Replacing an exponential by a rational function for a Yukawa well in four dimensions

A particle in four dimensions has H = −∇² + V with V = 2r − 60e^(−r)/r (ħ²/2m = 1). E₀ is its lowest energy with angular momentum ℓ = 3. Enclose E₀ using only rational arithmetic for the lower bound.

Bounds are rounded outwards (lower ones down, upper ones up). Gaps and percentages come from the rounded numbers as printed.

Writing ψ = r³Yf(r), with Y a spherical harmonic, makes f a radial function in 10 dimensions, with ∇²f = f″ + 9f′/r and weight r⁹.

For real W(r), integrating ‖f′ + Wf‖² by parts gives H = A†A + U, with A = d/dr + W and U = V + div W − W², where div W = W′ + 9W/r (it is enough to treat f that vanish near r = 0). As A†A ≥ 0, E₀ ≥ inf U, and a number lies under U if the difference can be written with no negative term. Cutting the series of e^r makes the well deeper, so V may be replaced by a rational function under it.

With V ≥ 2r − 60/(r + r²) and W = (4r + 7)/(r + 1),
  div W − W² = −(16r³ + 20r² − 47r − 63)/(r(r + 1)²)
  r(r + 1)²(U + 39/4) = 2r⁴ − 9r³/4 + 3r²/2 − 13r/4 + 3 = (r − 1)²(2r² + 7r/4 + 3) + r ≥ 0
so E₀ ≥ −39/4 = −9.75.

With V ≥ 2r − 60/(r + r² + r³/2) and W = 7(r + 2)/(2(r + 1)),
  div W − W² = −7(7r³ + 10r² − 24r − 36)/(4r(r + 1)²)
  r(r + 1)²(r² + 2r + 2)(U + 7/2) = 2r⁶ − 3r⁵/4 − 14r⁴ + 19r³ + 17r² − 23r + 6 = (r − 1/2)²[(r − 2)²(2r² + 7r + 6) + 9r³/4 + 3r²/4] + 23r³/16 + 5r²/16 ≥ 0
so E₀ ≥ −7/2 = −3.5.

Upper bound. With the true V, f = e^(−ar) has ⟨H⟩ = a² + 10/a − (40a/3)(2a/(2a + 1))⁹, least near a = 5.50. For a = 11/2, E₀ ≤ 121/4 + 20/11 − (220/3)(11/12)⁹ < −1.44.

So −3.50 ≤ E₀ ≤ −1.44, a gap of 6.8% of the kinetic energy (30.1). Numerically (uncertified) E₀ ≈ −1.519. On the same scale the lower bounds −9.75 and −3.50 miss it by 27% and 6.6%, and the upper by 0.26%.